Temple and Lehmann bounds for a sum of two powers in the d wave

In the continuum in three dimensions, H = −∇² + V(r) (ħ = 1, mass ½), with V(r) = r^(3/2) + 0.2r. Bound the lowest level E with ℓ = 2, using N-term polynomials in r times r³ e^(−1.75r) or in r² times r³ e^(−0.35r²) as reduced radial functions. Errors are relative to the kinetic energy.

Bounds are rounded outwards (lower ones down, upper ones up), and Temple's parameter ρ is rounded down. Errors and the gap come from the printed numbers.

Temple's bound, E ≥ ⟨H⟩ − σ²/(ρ − ⟨H⟩) with σ² = ⟨H²⟩ − ⟨H⟩², follows from (H − E)(H − ρ) ≥ 0. It needs a ρ above ⟨H⟩ and no higher than the rest of this sector's spectrum. Interval arithmetic shows V + 6/r² ≥ 28.127 + 0.12505725/sinh²(0.15r) − 27.0864 sech²(0.15r). That Pöschl–Teller potential, a constant plus α²s(s − 1)/sinh²(αr) − α²b(b + 1) sech²(αr) with α = 0.15, s = 2.91 and b = 34.2, adds −α²(b − s − 2n)² to that constant for n nodes. It therefore has its second level at 28.127 − (0.15·29.29)² ≈ 8.824, so take ρ = 8.8. For reference, node counting gives 6.13119394 < E < 6.13119395, with a kinetic energy near 2.57. The tables give the N-term Ritz upper bound, that state's variance and Temple bound, and Lehmann's lower bound. Brackets give errors from the middle of the node count's interval.

For u = r³ e^(−1.75r), Hu/u = 10.5/r − 3.0625 + 0.2r + r^(3/2). ⟨1/r⟩ = 7/12 ≈ 0.583333, ⟨r⟩ = 2 and ⟨r^(3/2)⟩ = 6435√14 √π/14336 ≈ 2.97687, so ⟨H⟩ ≈ 6.43937. The square is 110.25/r² − 64.3125/r + 13.57890625 + 21√r − 1.225r − 6.125r^(3/2) + 0.04r² + 0.4r^(5/2) + r³, so ⟨H²⟩ ≈ 45.01875 − 37.51563 + 13.57891 + 29.17330 − 2.45000 − 18.23331 + 0.18286 + 2.89181 + 11.75510 ≈ 44.4018 and σ² ≈ 2.936. Temple subtracts 2.936/2.361 ≈ 1.244.
With u normalized and ru added, the matrices of 1, H and H² are S ≈ [[1, 2], [2, 4.57143]], H ≈ [[6.43937, 12.5188], [12.5188, 29.974]] and G ≈ [[44.4018, 79.6929], [79.6929, 204.186]]. From the unrounded entries, Ritz's equation is λ² − 16.3378λ + 63.5128 ≈ 0. Lehmann's bound, the best Temple bound in the span, is the root below ρ of det(G − ρH − λ(H − ρS)), here λ² − 26.8411λ + 122.758 ≈ 0.
N | Ritz | its σ² | its Temple bound | Lehmann
1 | 6.44 (12%) | 2.94 | 5.19 (37%) | 5.19 (37%)
2 | 6.38 (9.7%) | 1.743 | 5.65 (19%) | 5.84 (11%)
3 | 6.159 (1.1%) | 0.323 | 6.036 (3.7%) | 6.076 (2.1%)
4 | 6.1524 (0.83%) | 0.404 | 5.99 (5.5%) | 6.077 (2.1%)
6 | 6.13216 (0.038%) | 0.0270 | 6.1220 (0.36%) | 6.1265 (0.18%)
8 | 6.13154 (0.013%) | 0.00871 | 6.1282 (0.12%) | 6.1300 (0.046%)
At N = 8 (60 ms), the Ritz state's innermost 1% of probability carries 34% of σ², and its outermost 1% carries 49%.

For u = r³ e^(−0.35r²), Hu/u = 4.9 + 0.2r + r^(3/2) − 0.49r². ⟨r⟩ = 16√70/(35√π) ≈ 2.157874, ⟨r^(3/2)⟩ ≈ 3.257596 and ⟨r²⟩ = 5, so ⟨H⟩ ≈ 6.139171. The square is 24.01 + 1.96r + 9.8r^(3/2) − 4.762r² + 0.4r^(5/2) + 0.804r³ − 0.98r^(7/2) + 0.2401r⁴, so ⟨H²⟩ ≈ 24.010000 + 4.229432 + 31.924442 − 23.810000 + 3.117872 + 9.913888 − 19.382697 + 7.717500 ≈ 37.72044 and σ² ≈ 0.03102. Temple subtracts 0.03102/2.661 ≈ 0.01166.
Adding r²u gives S ≈ [[1, 5], [5, 32.1429]], H ≈ [[6.13917, 30.9944], [30.9944, 219.702]] and G ≈ [[37.7204, 193.055], [193.055, 1547.8]]. From the unrounded entries, Ritz's equation is λ² − 14.99242λ + 54.33913 ≈ 0. Lehmann's is λ² − 15.74357λ + 58.92255 ≈ 0.
N | Ritz | its σ² | its Temple bound | Lehmann
1 | 6.1392 (0.31%) | 0.0310 | 6.1275 (0.14%) | 6.1275 (0.14%)
2 | 6.1346 (0.13%) | 0.0193 | 6.1273 (0.15%) | 6.1275 (0.14%)
3 | 6.131523 (0.013%) | 0.00295 | 6.13041 (0.031%) | 6.13063 (0.022%)
4 | 6.131274 (0.0031%) | 0.000947 | 6.13091 (0.011%) | 6.13093 (0.010%)
6 | 6.1312009 (0.00027%) | 0.000126 | 6.131153 (0.0016%) | 6.131154 (0.0016%)
8 | 6.13119512 (0.000046%) | 0.0000290 | 6.1311842 (0.00038%) | 6.1311843 (0.00038%)
At N = 8 (80 ms), the Ritz state's innermost 1% of probability carries 46% of σ², and its outermost 1% carries 16%. The node count's ρ = 8.84 would take Lehmann's bound to 6.1311845 (0.00037%).

With ρ = 8.8, the tables give at best 6.1311843 ≤ E ≤ 6.13119512, a gap of 0.00042%.